Limits on short-range order in an alloy on the hyperkagome lattice

The infinite hyperkagome lattice has sites (1,−1,−1), (2,0,−1), (−1,1,−1), (1,0,0), (0,1,0), (−1,2,0), (−1,−1,1), (0,0,1), (2,2,1), (0,−1,2), (2,1,2), (1,2,2), repeated with periods (4,0,0), (0,4,0) and (0,0,4), with metric R² = x² + y² + z². A fraction θ of the sites hold solute atoms (n = 1), and the rest host atoms (n = 0). Each symmetry class of pairs has a mean P = ⟨nᵢnⱼ⟩ and a Warren–Cowley parameter α = (P − θ²)/(θ − θ²).

class | R² | example | pairs per site
1 | 2 | (1,0,0) to (0,1,0) | 2
2 | 6 | (2,0,−1) to (0,1,0) | 2
2′ | 6 | (1,0,0) to (−1,−1,1) | 1
2″ | 6 | (0,1,0) to (2,2,1) | 1

Bound α₂″ from both sides, over all arrangements with (θ, α₁, α₂, α₂′) = (2/5, 0.2, −0.25, −0.05), (1/3, 0.7, 0.4, 0.4) or (1/3, −0.05, −0.5, 0.2).

An inequality that holds in every state of a small cluster can be averaged over all the cluster's symmetry images. That makes it a linear constraint on the moments (θ, P₁, P₂, P₂′, P₂″) in any configuration, periodic or not. Below, a, b, c, … are the values on a cluster's sites, in order, and brackets give the classes of their pairs. Coexisting domains of periodic structures attain any weighted mean of their moments.

For (2/5, 0.2, −0.25, −0.05), P = (4 + 6α)/25.
On the equilateral triangle a (1,0,0), b (0,1,0), c (0,0,1) [all pairs in class 1], the integer N = a+b+c has ⟨N⟩ = 3θ and ⟨N²⟩ = 3θ + 6P₁, so (N−1)(N−2) ≥ 0 gives L₁ = 1 − 3θ + 3P₁ ≥ 0.
P₁ = (3θ + L₁ − 1)/3 ≥ 1/15, so α₁ ≥ −7/18. Let I be solute atoms only where 2x + y ≡ 2, 3 mod 4 (12-site cell, space group P4₁2₁2), with moments (1/3, 0, 1/3, 0, 0). Let II be host atoms only where 2x + y ≡ 2, 3 mod 4 (12-site cell, space group P4₁2₁2), with moments (2/3, 1/3, 2/3, 1/3, 1/3). The mixture (4/5) I + (1/5) II attains it.
On (1,0,0), (0,1,0) [in class 1], L₂ = ⟨a(1−b)⟩ = θ − P₁ ≥ 0.
P₁ = θ − L₂ ≤ 2/5, so α₁ ≤ 1. Let III be the pure host, with moments (0, 0, 0, 0, 0). Let IV be the pure solute, with moments (1, 1, 1, 1, 1). The mixture (3/5) III + (2/5) IV attains it.

Now fix α₁ = 0.2, so that P₁ = 26/125.
On the triangle a (2,0,−1), b (1,0,0), c (0,1,0) [ab, bc in class 1; ac in 2], (a−b+c)(a−b+c−1) ≥ 0 gives L₃ = θ − 2P₁ + P₂ ≥ 0.
P₂ = 2P₁ + L₃ − θ ≥ 2/125, so α₂ ≥ −3/5. Let V be solute atoms only at (3,2,0), (3,3,1), (0,3,2), (2,0,3), (3,1,3), (1,3,3), with periods (4,0,0), (0,4,0), (0,0,4) (12-site cell, space group R32), with moments (1/2, 1/4, 0, 1/4, 1/4). The mixture (27/125) III + (96/125) V + (2/125) IV attains it.
On (2,0,−1), (0,1,0) [in class 2], L₄ = ⟨b(1−a)⟩ = θ − P₂ ≥ 0.
P₂ = θ − L₄ ≤ 2/5, so α₂ ≤ 1. The mixture (27/125) III + (72/125) I + (26/125) IV attains it.

Now fix α₂ = −0.25, so that P₁ = 26/125 and P₂ = 1/10.
On (1,−1,−1), (1,0,0), (0,1,0) [ab, bc in 1; ac in 2′], (a−b+c)(a−b+c−1) ≥ 0 gives L₅ = θ − 2P₁ + P₂′ ≥ 0.
P₂′ = 2P₁ + L₅ − θ ≥ 2/125, so α₂′ ≥ −3/5. Let VI be solute atoms only at (1,0,−4), (2,2,−3), (2,1,−2), (1,2,−2), (0,0,1), (3,3,1), (0,3,2), (3,1,3), (0,1,4), (3,2,4), (2,0,7), (1,3,7), with periods (4,0,0), (0,4,0), (0,0,12) (36-site cell, space group P2₁2₁2₁), with moments (1/3, 1/6, 0, 0, 1/9). Let VII be solute atoms only at (3,2,0), (0,0,1), (−2,2,1), (3,3,1), (−2,1,2), (1,2,2), (0,3,2), (2,0,3), (−1,1,3), (1,3,3), (1,0,4), (0,1,4), with periods (4,4,0), (4,0,4), (0,4,4) (24-site cell, space group R3), with moments (1/2, 1/4, 1/4, 0, 1/2). Let VIII be solute atoms only at (1,−1,−5), (2,0,−5), (3,1,−5), (1,3,−5), (2,1,−2), (1,2,−2), (2,0,−1), (3,−2,0), (7,−2,0), (1,0,0), (5,0,0), (0,1,0), (−5,2,0), (7,2,0), (1,4,0), (5,4,0), (0,5,0), (2,−2,1), (6,−2,1), (3,−1,1), (7,−1,1), (0,0,1), (4,0,1), (2,2,1), (6,2,1), (−5,3,1), (7,3,1), (0,4,1), (1,−2,2), (0,−1,2), (2,1,2), (1,2,2), (0,3,2), (−2,5,2), (2,5,2), (−6,0,3), (−5,1,3), (−1,1,3), (−2,4,3), (−1,5,3), (0,1,4), (0,5,4), (0,4,5), (1,−2,6), (0,−1,6), (0,3,6), (1,−1,7), (1,3,7), with periods (4,0,4), (0,8,0), (8,4,−8) (96-site cell, space group P1), with moments (1/2, 5/16, 1/8, 1/8, 1/3). The mixture (4/125) III + (63/125) VI + (42/125) VII + (16/125) VIII attains it.
On (1,0,0), (0,1,0), (−1,−1,1) [ab in 1; bc in 2; ac in 2′], (b+c−a)(b+c−a−1) ≥ 0 gives L₆ = θ − P₁ + P₂ − P₂′ ≥ 0.
P₂′ = θ − P₁ + P₂ − L₆ ≤ 73/250, so α₂′ ≤ 11/20. Let IX be solute atoms only where 2x + y ≡ 0, 3 mod 4 (12-site cell, space group C222₁), with moments (1/2, 1/6, 1/6, 1/2, 1/2). The mixture (129/500) III + (63/250) IX + (54/125) V + (29/500) IV attains it.

Now fix α₂′ = −0.05, so that P₁ = 26/125, P₂ = 1/10 and P₂′ = 37/250.
On (1,0,0), (3,−1,1), (2,1,2) [all pairs in class 2″], (a+b+c−1)(a+b+c−2) ≥ 0 gives L₇ = 1 − 3θ + 3P₂″ ≥ 0.
P₂″ = (3θ + L₇ − 1)/3 ≥ 1/15, so α₂″ ≥ −7/18. Let X be solute atoms only at (2,1,−2), (2,0,−1), (3,1,−1), (1,0,0), (0,1,0), (3,2,0), (0,0,1), (1,3,3), with periods (4,0,0), (0,4,4), (0,4,−4) (24-site cell, space group P4₁), with moments (1/3, 1/4, 1/6, 1/6, 0). Let XI be solute atoms only at (3,2,0), (3,3,1), (2,0,3), (3,1,3), (1,3,3), with periods (4,0,0), (0,4,0), (0,0,4) (12-site cell, space group C2), with moments (5/12, 1/6, 0, 1/12, 1/12). Let XII be solute atoms only at (3,1,−1), (3,−2,0), (0,1,0), (0,0,1), (2,2,1), (3,3,1), (1,−2,2), (0,−1,2), (2,1,2), (2,0,3), (1,3,3), (1,0,4), with periods (4,0,0), (0,4,4), (0,4,−4) (24-site cell, space group P222₁), with moments (1/2, 1/6, 1/6, 1/2, 1/6). Let XIII be solute atoms only at (2,1,−2), (1,2,−2), (0,3,−2), (2,0,−1), (3,1,−1), (1,3,−1), (1,0,0), (0,1,0), (0,0,1), (3,2,4), (2,2,5), (3,3,5), with periods (4,0,0), (0,4,0), (0,0,8) (24-site cell, space group P2₁), with moments (1/2, 5/12, 1/3, 1/3, 1/6). The mixture (467/1250) X + (328/625) XI + (61/1250) XII + (21/1250) XIII + (9/250) II attains it.
On (0,1,0), (2,2,1) [in class 2″], L₈ = ⟨b(1−a)⟩ = θ − P₂″ ≥ 0.
P₂″ = θ − L₈ ≤ 2/5, so α₂″ ≤ 1. Let XIV be solute atoms only at (1,3,−1), (0,1,0), (3,2,0), (0,0,1), (2,2,1), (0,−1,2), (1,2,2), (−2,0,3), (−1,1,3), with periods (4,0,4), (0,4,4), (4,4,−4) (36-site cell, space group P3₂21), with moments (1/4, 1/12, 0, 0, 1/4). Let XV be solute atoms only at (1,3,−1), (3,−6,0), (1,0,0), (0,1,0), (0,5,0), (3,6,0), (3,−1,1), (0,0,1), (2,2,1), (2,6,1), (0,−5,2), (0,−1,2), (2,1,2), (1,2,2), (1,−5,3), (2,0,3), (3,1,3), (2,0,7), with periods (4,0,0), (0,4,4), (0,8,−8) (48-site cell, space group P222₁), with moments (3/8, 1/6, 1/24, 5/24, 3/8). Let XVI be solute atoms only at (1,0,0), (0,1,0), (3,2,0), (3,−1,1), (0,0,1), (2,2,1), (0,−1,2), (2,1,2), (1,2,2), (1,−1,3), (2,0,3), (3,1,3), with periods (4,0,0), (0,4,4), (0,4,−4) (24-site cell, space group P222₁), with moments (1/2, 1/3, 1/6, 1/6, 1/2). The mixture (53/1000) III + (9/250) XIV + (129/250) XV + (19/125) VII + (243/1000) XVI attains it. These bounds on α₂″ span 83% of a lone pair's range, −2/3 to 1.

For (1/3, 0.7, 0.4, 0.4), P = (1 + 2α)/9, so P₁ = 4/15, P₂ = 1/5 and P₂′ = 1/5.
On a (0,−1,−2), b (−2,0,−1), c (−1,−2,0), d (1,0,0), e (0,1,0), add these lines, whose means follow the arrows:
  2d + e → 3θ
  −2de → −2P₁
  −be − 2ad → −3P₂
  ab + ac + bc → 3P₂″
  ae − cd → 0, in a further class 3, with R² = 8
Over 2⁵ states the least sum is 0, so L₉ = 3θ − 2P₁ − 3P₂ + 3P₂″ ≥ 0.
P₂″ = (2P₁ + 3P₂ + L₉ − 3θ)/3 ≥ 2/45, so α₂″ ≥ −3/10. Let XVII be solute atoms only at (2,1,−2), (2,5,−2), (1,6,−2), (2,0,−1), (3,1,−1), (1,7,−1), (−1,−2,0), (1,0,0), (0,1,0), (4,1,0), (−1,2,0), (3,2,0), (−2,−2,1), (2,−2,1), (−1,−1,1), (0,0,1), (−2,2,1), (2,2,1), (−1,3,1), (3,3,1), (0,4,1), (3,7,1), (2,−3,2), (1,−2,2), (0,−1,2), (2,1,2), (1,2,2), (0,3,2), (2,−4,3), (3,−3,3), (1,−1,3), (2,0,3), (3,1,3), (1,0,4), (0,0,5), (0,−1,6), with periods (4,0,4), (4,8,−4), (−4,8,4) (96-site cell, space group P2₁), with moments (3/8, 29/96, 11/48, 11/48, 1/16). The mixture (1/10) III + (1/10) X + (4/5) XVII only reaches −11/40.
P₂″ = θ − L₈ ≤ 1/3, so α₂″ ≤ 1. The mixture (7/15) III + (2/5) XVI + (2/15) IV attains it. These bounds on α₂″ span 87% of a lone pair's range, −1/2 to 1.

For (1/3, −0.05, −0.5, 0.2), P = (1 + 2α)/9, so P₁ = 1/10, P₂ = 0 and P₂′ = 7/45.
Trivially P₂″ ≥ 0, so α₂″ ≥ −1/2. Let XVIII be solute atoms only at (0,0,1), (3,3,1), (0,−1,2), (2,1,2), (2,0,3), (3,1,3), with periods (4,4,0), (4,0,4), (0,4,4) (24-site cell, space group R32), with moments (1/4, 1/8, 0, 1/8, 0). Let XIX be solute atoms only at (2,0,−5), (1,3,−5), (0,3,−2), (3,1,−1), (0,1,0), (3,6,0), (−2,−2,1), (0,0,1), (−2,2,1), (3,3,1), (0,4,1), (3,7,1), (1,−2,2), (2,1,2), (1,0,4), with periods (4,0,4), (0,4,4), (4,4,−8) (48-site cell, space group C2), with moments (5/16, 1/24, 0, 3/16, 0). Let XX be solute atoms only at (2,0,−5), (1,3,−5), (2,0,−1), (3,1,−1), (1,3,−1), (−5,−2,0), (3,6,0), (−2,−2,1), (0,0,1), (3,3,1), (3,7,1), (2,10,1), (1,−6,2), (1,−2,2), (−2,1,2), (2,1,2), (0,3,2), (3,1,3), (0,1,4), (1,0,8), with periods (4,0,4), (0,4,4), (4,8,−8) (60-site cell, space group P1), with moments (1/3, 7/120, 0, 3/20, 0). Let XXI be solute atoms only at (2,0,−9), (3,1,−9), (1,3,−9), (0,3,−6), (2,0,−5), (3,1,−5), (1,3,−5), (2,1,−2), (0,3,−2), (2,0,−1), (3,−10,0), (3,−6,0), (1,0,0), (3,10,0), (3,14,0), (2,−6,1), (2,−2,1), (0,0,1), (2,2,1), (3,3,1), (0,4,1), (3,7,1), (3,11,1), (1,−6,2), (1,−2,2), (2,1,2), (1,−9,3), (1,−5,3), (1,0,4), (0,1,4), (1,0,8), (0,1,8), (1,0,12), (0,1,12), (2,0,15), (3,1,15), with periods (4,0,0), (0,4,4), (0,−12,16) (84-site cell, space group P1), with moments (3/7, 1/6, 0, 4/21, 2/21). The mixture (872/3415) XVIII + (128/2049) XIX + (304/683) XX + (2429/10245) XXI only reaches −2721/6830.
On a (0,0,−3), b (0,−1,−2), c (1,−1,−1), d (−2,0,−1), e (−1,1,−1), f (0,−3,0), g (−1,−2,0), k (−3,0,0), l (1,0,0), m (0,1,0), o (−1,−1,1), p (0,0,1), add:
  −(c + e + o) − 2(l + m + p) → −9θ
  ab + bc + cl + de + dk + em + fg + go + lm + lp + mp + op → 12P₁
  2(bl + dm + gp) + ac + cp + ek + el + fo + mo → 12P₂
  cm + ep + lo → 3P₂′
  −(ae + bd + bg + cf + dg + ko) → −6P₂″
Over 2¹² states the least sum is −3, so L₁₀ = 1 − 3θ + 4P₁ + 4P₂ + P₂′ − 2P₂″ ≥ 0.
P₂″ = (1 − 3θ + 4P₁ + 4P₂ + P₂′ − L₁₀)/2 ≤ 5/18, so α₂″ ≤ 3/4. Let XXII be solute atoms only at (1,0,0), (3,3,1), (2,1,2), with periods (4,0,0), (0,4,0), (0,0,4) (12-site cell, space group R32), with moments (1/4, 0, 0, 1/4, 1/4). Let XXIII be solute atoms only at (0,1,−4), (0,4,−3), (0,−1,−2), (2,1,−2), (0,3,−2), (2,4,−1), (3,5,−1), (0,1,0), (0,−4,1), (0,0,1), (2,2,1), (0,4,1), (1,−2,2), (1,2,2), (1,6,2), (3,−3,3), (3,5,3), (1,0,4), (3,−1,5), (0,0,5), (2,1,6), (1,2,6), (3,1,7), with periods (4,0,0), (0,4,8), (0,8,−8) (72-site cell, space group P1), with moments (23/72, 5/72, 0, 1/6, 2/9). Let XXIV be solute atoms only at (2,0,−9), (1,3,−5), (1,3,−1), (1,0,0), (0,1,0), (0,5,0), (3,6,0), (1,8,0), (3,10,0), (−5,−1,1), (0,0,1), (2,2,1), (2,6,1), (3,7,1), (0,−9,2), (0,−5,2), (1,−2,2), (−6,1,2), (2,1,2), (1,2,2), (−6,0,3), (−5,1,3), (−1,1,3), (0,0,5), with periods (4,0,4), (0,4,4), (8,8,−8) (72-site cell, space group P3₂21), with moments (1/3, 1/8, 0, 1/8, 7/24). The mixture (2/135) XXII + (8/15) XXIII + (2/5) XXIV + (7/135) V only reaches 19/30. These bounds on α₂″ span 83% of a lone pair's range, −1/2 to 1.

The searches whose results were kept took 2 s.